The saturation field of the Hubbard model on the diamond chain

Spin-½ electrons move on an infinite one-dimensional lattice with sites A, B and C in each cell. Each cell's bonds, with the far end's cell offset in brackets, are A–B, A–C, B–A(1), C–A(1). Coordination numbers are 4 for A, and 2 for B and C.

  H = −Σ_bonds t T_ij + Σ_sites U d_i,

with T_ij = Σ_σ (c†_iσ c_jσ + h.c.), n_i = n_i↑ + n_i↓ and d_i = n_i↑ n_i↓. Here t = 1 and U = 5. There is n = 1 electron per site. A field adds −ω times the total Sᶻ. What is the least ω = ω_c at which the state with all spins up is a ground state?

Bounds are rounded outwards (lower ones down, upper ones up), and Lanczos's values of Δ up; a tiny safety margin can shift even round values. Percentages come from the printed bounds.

A lower bound on ω_c. The polarized state cannot hop, and is an eigenstate of H with energy 0 per site. If one flipped spin changes H by Δ, a dilute gas of them wins for ω < −Δ. Apply 2 S⁻_A − S⁻_B − S⁻_C, summed over the cells R with phase exp(ikR) at k = 0. Lanczos's recursion from this state has the diagonal elements 0, 5, 5, 5, 5 and squared couplings 12, 12, 16/3, 32/3. Two vectors give Δ = 2.5 − √(6.25 + 12) ≤ −1.7720, and further ones −2.1789, −2.2298 and −2.2446.
A larger basis has every configuration, up to translation, that H reaches in a few steps from a flip within one site. With 113 of them, the lowest Δ is about −2.248 at k = 0, −2.214 at π/6, −2.115 at π/3, −1.956 at π/2, −1.752 at 2π/3, −1.531 at 5π/6 and −1.403 at π. At k = 0 the proved bounds are:
steps | configurations | ω_c is at least
1 | 11 | 1.7720
2 | 23 | 2.1789
3 | 31 | 2.2329
4 | 41 | 2.2446
6 | 59 | 2.2478
9 | 85 | 2.2480
Going on to 113 configurations adds nothing at this precision.
The flip can also fall apart. A hole at k = 0 changes H by at most −2.8284, and a distant down electron at k = 0 by at most 2.1716, so ω_c ≥ 0.6568, which is no better.

An upper bound. Spread the terms of one cell of H − ωSᶻ − μ Σ n_i over equivalent places in a cluster operator h. The whole is then a positive sum of symmetric copies of h, so if all spins up is lowest in each, it is an exact ground state. The table has the least ω for which this was proved, with each type of term's total shared equally and with the shares optimized. The equivalent sites are B ~ C. Sites are named by position, so B1 is site B of cell 1.
row | sites | bonds | equal weights | optimized | excess over 2.248 | seconds
(a) | A0 B0 | 1 | 3.685 | 3.685 | 64% | <0.1
(b) | A0 B0 C0 | 2 | 3.281 | 3.281 | 46% | <0.1
(c) | A0 B0 A1 | 2 | 3.001 | 3.001 | 33% | <0.1
(d) | A0 B0 C0 A1 | 4 | 2.790 | 2.790 | 24% | 0.1
(e) | A0 B0 C0 A1 B1 | 5 | 2.979 | 2.625 | 17% | 0.4
(f) | A0 B0 C0 A1 B1 C1 | 6 | 3.101 | 2.494 | 11% | 0.7
(g) | A0 B0 C0 A1 B1 C1 A2 | 8 | 2.947 | 2.373 | 5.6% | 2

Row (a), with sites numbered from 1 as listed, has bonds 12. At ω = 3.69 and μ = 2.5, take
  h = −4 T_12 + 5 d_1 + 10 d_2 − 2.5 n_1 − 5 n_2 − 3.69 Sᶻ_1 − 7.38 Sᶻ_2.
All spins up has −13.035. With Sᶻ lower by ½, 1, 3/2, … the lowest levels exceed that by about 1.97, 0.007, 8.04, 11.07. So ω_c ≤ 3.69. The table's 3.685 has a separate certificate, not shown, with less rounded coefficients.

Row (b) has bonds 12 13. At ω = 3.29 and μ = 1.193, take
  h = −4(T_12 + T_13)/2 + 5 d_1 + 10(d_2 + d_3)/2 − 1.193 n_1 − 2.386(n_2 + n_3)/2 − 3.29 Sᶻ_1 − 6.58(Sᶻ_2 + Sᶻ_3)/2.
All spins up has −8.514. The levels exceed that by about 0.01, 0.009, 1.74, 3.30, 6.59, 9.87. So ω_c ≤ 3.29. The table's 3.281 has a separate certificate.

Row (e) has bonds 12 13 24 34 45. At ω = 2.63 and μ = 2.5, take
  h = −0.853(T_12 + T_13)/2 − 2.392(T_24 + T_34)/2 − 0.755 T_45 − 0.25 d_1 + 5.25 d_4 + 8.755(d_2 + d_3)/2 + 1.245 d_5 + 0.125 n_1 − 2.625 n_4 − 4.377(n_2 + n_3)/2 − 0.623 n_5 − 0.563 Sᶻ_1 − 2.067 Sᶻ_4 − 4.271(Sᶻ_2 + Sᶻ_3)/2 − 0.989 Sᶻ_5.
All spins up has −11.445. The levels exceed that by about 0.001, 0.003, 0.21, 0.50, 1.44, 1.90, 3.53, 4.04, 6.93, 7.89. So ω_c ≤ 2.63. The table's 2.625 has a separate certificate.

Row (f) has bonds 12 13 24 34 45 46. At ω = 2.5 and μ = 2.5, take
  h = −0.694(T_12 + T_13)/2 − 2.029(T_24 + T_34)/2 − 1.277(T_45 + T_46)/2 − 0.2 d_1 + 5.2 d_4 + 7.645(d_2 + d_3)/2 + 2.355(d_5 + d_6)/2 + 0.1 n_1 − 2.6 n_4 − 3.822(n_2 + n_3)/2 − 1.178(n_5 + n_6)/2 − 0.441 Sᶻ_1 − 2.059 Sᶻ_4 − 3.421(Sᶻ_2 + Sᶻ_3)/2 − 1.579(Sᶻ_5 + Sᶻ_6)/2.
All spins up has −11.25. The levels exceed that by about 0.002, 0.003, 0.14, 0.36, 0.90, 1.10, 1.99, 2.40, 3.56, 4.00, 6.71, 7.50. So ω_c ≤ 2.5. The table's 2.494 has a separate certificate.

Row (g) is best, and equal weights reach only 2.79. Result: 2.248 ≤ ω_c ≤ 2.373. So no larger complex can lie more than 0.125 per flip below the best of the trial states. The upper bound comes from row (g), by a separate certificate that is not shown.